A donor at the edge of a square quantum well

An electron between hard walls at z = 0 and 1.5 has H = ½p² − 1/r, with r measured from z = 0 on the axis, in effective atomic units. In the continuum, enclose E, the second level with L_z = 0, measured from (2/9)π².

Bounds are rounded outwards (lower ones down, upper ones up), with the costs Δ rounded down, and θ and the lowest K up. Percentages come from the printed bounds, and the one after “at most” is rounded up.

With ρ the distance in the plane, 1/r ≤ 1/ρ gives the two-dimensional level n = 3/2, E ≥ −2/9.

Subband n is sin(nπz/1.5). The next six subbands, 2, 3, 4, 5, 6 and 7, cost 3, 8, 15, 24, 35 and 48 times (2/9)π² more than the lowest, or at least Δ = 6.57, 17.5, 32.8, 52.6, 76.7 and 105. Hydrogen's ground state gives ⟨1/r⟩ ≤ √(2⟨K⟩) for the whole kinetic energy K. The ratio of that bound to K's excess over the threshold falls as K grows. So in the higher subbands it is greatest at their lowest K, about 8.78, where it's √17.56/6.57 ≤ θ = 0.64. So 0.36Δ is left after the attraction. Let V(ρ) be the elements of 1/r from the lowest subband, with V₁ the diagonal one. Keeping that subband alone, the planar well of depth V₁ bounds E from above. Completing a square with each higher subband's remaining cost gives the deeper well W = V₁ + ΣV²/(0.36Δ), which bounds it from below. The table shows three of the V. Its W sums five, unrounded, and charges the rest of the variance to the sixth Δ.
ρ | 1/ρ | V₁ | V to 2 | V to 3 | V to 4 | variance of 1/r | W | 0.88/ρ + 0.03
0.06 | 16.7 | 1.60 | 0.73 | 0.40 | 0.29 | 0.90 | 1.86 | 14.7
0.1 | 10.0 | 1.57 | 0.69 | 0.35 | 0.24 | 0.70 | 1.79 | 8.83
0.2 | 5.00 | 1.47 | 0.56 | 0.23 | 0.13 | 0.39 | 1.61 | 4.43
0.4 | 2.50 | 1.25 | 0.35 | 0.088 | 0.039 | 0.14 | 1.31 | 2.23
0.7 | 1.43 | 0.991 | 0.18 | 0.015 | 0.0080 | 0.032 | 1.00 | 1.29
1 | 1.00 | 0.800 | 0.097 | −0.0010 | 0.0033 | 0.0094 | 0.804 | 0.910
2 | 0.500 | 0.466 | 0.020 | −0.0028 | 0.0011 | 4.1e-4 | 0.466 | 0.470
4 | 0.250 | 0.245 | 0.0030 | −5.6e-4 | 2.1e-4 | 9.2e-6 | 0.245 | 0.250
8 | 0.125 | 0.124 | 3.9e-4 | −8.0e-5 | 3.0e-5 | 1.6e-7 | 0.124 | 0.140
10 | 0.100 | 0.0997 | 2.0e-4 | −4.2e-5 | 1.6e-5 | 4.2e-8 | 0.0997 | 0.118
The last column is proved to exceed W, so E ≥ −0.03 − 0.88²/(2·1.5²) ≥ −0.203. The mean squared separation along z is 2.25·(1/3 − 0.5/π²) ≈ 0.636, so far out V₁ ≈ 1/ρ − 0.318/ρ³.

Fine staircases put V₁'s level between −0.13396 and −0.13363, so E ≤ −0.13363. All the V² add up to the variance of 1/r in the lowest subband, so W's sum can stop after a few terms, with the remainder charged to the next Δ:
terms | next Δ | lower | gap/binding | seconds
0 | 6.57 | −0.13615 | 1.9% | 0.7
1 | 17.5 | −0.13592 | 1.7% | 0.7
2 | 32.8 | −0.13590 | 1.7% | 0.6
3 | 52.6 | −0.13589 | 1.7% | 0.7
5 | 105 | −0.13589 | 1.7% | 0.7
So one subband misses at most 1.7% of the binding energy, which is taken at the upper bound. The staircases' own error is 15% of the last gap.

The one-subband state has ⟨ρ⟩ ≈ 5.65 and ⟨V₁⟩ ≈ 0.232, and ⟨V²⟩/Δ is 0.0042/6.57 ≈ 6.4e-4 for 2, 5.0e-4/17.5 ≈ 2.9e-5 for 3, 1.8e-4/32.8 ≈ 5.5e-6 for 4, 6.5e-5/52.6 ≈ 1.2e-6 for 5 and 3.3e-5/76.7 ≈ 4.3e-7 for 6 (uncertified).

Moving the donor (at the centre only odd n couple):
its z | θ | lower | upper | gap/binding
0.75 | 0.36 | −0.17849 | −0.17476 | 2.1%
0.5625 | 0.64 | −0.1817 | −0.1700 | 6.9%
0.375 | 0.64 | −0.1720 | −0.1584 | 8.6%
0.1875 | 0.64 | −0.15133 | −0.14499 | 4.4%
0 | 0.64 | −0.13589 | −0.13363 | 1.7%
−0.375 | 0.64 | −0.118460 | −0.117713 | 0.63%